The best shape of cluster for the Hubbard model on the two-leg ladder at n = 1

Spin-½ electrons move on an infinite one-dimensional lattice with sites A and B in each cell. Each cell's bonds, with the far end's cell offset in brackets, are of two types:
  α (legs): A–A(1), B–B(1), with t = 1
  β (rungs): A–B, with t = 0.5
Each site has three bonds.

  H = −Σ_bonds t T_ij + Σ_sites (U/2) q_i²,

with T_ij = Σ_σ (c†_iσ c_jσ + h.c.) and q_i = n_i − 1. Here U = 4. There is n = 1 electron per site, and e is the ground-state energy per site.

Which of these clusters of five sites gives the highest lower bound on e? Sites are named by position, so B1 is site B of cell 1.
  (a) A0 B0 A1 A2 B2
  (b) A0 B0 A1 A2 A3
  (c) A0 A1 B1 A2 A3
  (d) A0 A1 B1 B2 B3
  (e) A0 B0 A1 B1 A2

Bounds are rounded outwards (lower ones down, upper ones up), and a tiny safety margin can shift even round values. Gaps come from the printed numbers.

Averaging a ground state over the lattice's symmetries keeps its energy and gives equivalent terms equal means. All sites are equivalent. So if a cluster operator h has the same total coefficient, for each type of term, as one cell of H, then 2e = ⟨h⟩, which is at least the lowest level λ of h over all sectors of particle number and Sᶻ. Particle–hole symmetry makes a chemical potential unnecessary. A cluster's means refer to the lowest state of h, or to a mixture if there are several. A cell has two α bonds and one β bond, so with the sites numbered as listed, equal weights are:
cluster | bonds | shape | weight of a bond (α, β) | of a site
(a) | α 13 34, β 12 45 | path | 1, 1/2 | 2/5
(b) | α 13 34 45, β 12 | path | 2/3, 1 | 2/5
(c) | α 12 24 45, β 23 | tree | 2/3, 1 | 2/5
(d) | α 12 34 45, β 23 | path | 2/3, 1 | 2/5
(e) | α 13 24 35, β 12 34 | 4-ring, one dangling site | 2/3, 1/2 | 2/5

Upper bounds come from trial states. Uncorrelated sites, filled at random so as to minimize just the on-site terms, have energy 0. A Hartree–Fock state in a doubled cell (local spins up to 0.38, hardly any net spin) gives e ≤ −0.5096. Matrix-product states of bond dimension 16, 40 and 100 give e ≤ −0.5819, −0.5949 and −0.5993. A gap is the distance from a lower bound to −0.5993, relative to the energy 0.5993 gained over the uncorrelated sites.

N lists the particle numbers in one optimal mixture, with uncertified probabilities.
cluster | equal weights | optimized weights | gap | N | seconds
(a) | −1.0758 | −0.9126 | 52% | 5 | <0.1
(b) | −0.9886 | −0.9011 | 50% | 4 (0.013), 5 (0.974), 6 (0.013) | 0.1
(c) | −0.9682 | −0.7754 | 29% | 5 | 0.1
(d) | −1.0173 | −0.9204 | 54% | 4 (0.024), 5 (0.953), 6 (0.023) | <0.1
(e) | −0.9534 | −0.7840 | 31% | 4 (0.007), 5 (0.986), 6 (0.007) | 0.1

Cluster (c) is best after optimization, while with equal weights (e) is best. More bonds do not settle it: (e) has 5, against 4 in (c). Reweighting helps (c) most, by 0.1928.

The weights of (d) round to
  h = −0.23 T_12 − 1.05 T_34 − 0.72 T_45 − 0.5 T_23 − 0.05 q_1² + 0.66 q_2² + 1.2 q_3² + 2.02 q_4² + 0.17 q_5².
With 0, 1, 2, … electrons the lowest levels are about 4.00, 1.10, −0.75, −1.47, −1.840, −1.841, −1.840, −1.47, −0.75, 1.10, 4.00. The proved minimum gives e ≥ −1.8408/2 = −0.9204.

The weights of (e) round to
  h = −1.01 T_13 − 0.02 T_24 − 0.97 T_35 − 0.06 T_12 − 0.44 T_34 + 0.36 q_1² + 3.26 q_3² − 0.01 q_4² + 0.39 q_5².
The levels are about 4.00, 0.13, −1.30, −1.542, −1.564, −1.568, −1.564, −1.542, −1.30, 0.13, 4.00. The proved minimum gives e ≥ −1.5680/2 = −0.7840.

For (c), h is the sum over rows of the coefficient times the average of the operators.
operators | equal share | mean at equal shares (uncertified) | optimized coefficient, rounded
T_ij on α bonds, total −2:
  T_12 | 1/3 | 1.38 | −0.86
  T_24 | 1/3 | 0.76 | −1
  T_45 | 1/3 | 1.59 | −0.14
q_i², total 4:
  q_1² | 1/5 | 0.22 | 0.23
  q_2² | 1/5 | 0.32 | 2.95
  q_3² | 1/5 | 0.11 | −0.02
  q_4² | 1/5 | 0.29 | 0.82
  q_5² | 1/5 | 0.25 | 0.02
The terms that leave no choice add −0.5 T_23.
The levels are about 4.00, 0.40, −1.17, −1.47, −1.548, −1.551, −1.548, −1.47, −1.17, 0.40, 4.00. The proved minimum gives e ≥ −1.5508/2 = −0.7754. Equal weights let ⟨T_45⟩ exceed ⟨T_24⟩ by 0.83, and the optimum brings both to about 1.10.

The gap 0.1761 of (c) splits among the terms of H by the difference of their uncertified means:
term | coefficient per site | mean in the bound | in the best trial state | part of the gap
T_ij on α bonds | −1 | 1.100 | 0.946 | 0.154
T_ij on β bonds | −0.25 | 0.692 | 0.254 | 0.110
q_i² | 2 | 0.249 | 0.205 | −0.088

Two shapes can share H, each adding its own λ. Pairing (c) with (e) gives −0.7744, and pairing it with (a), (b) or (d) gains nothing at this precision.

Result: −0.7744 ≤ e ≤ −0.5993, a gap of 29%. The lower bound comes from pairing (c) with (e), by a separate certificate that is not shown. The best mean-field energy found, −0.5096, is too high by 0.0897 to 0.2648.

With U set to zero, the optimized bounds become (a) −1.6862, (b) −1.6684, (c) −1.5001, (d) −1.6862 and (e) −1.5001, so now (c) and (e) tie for best.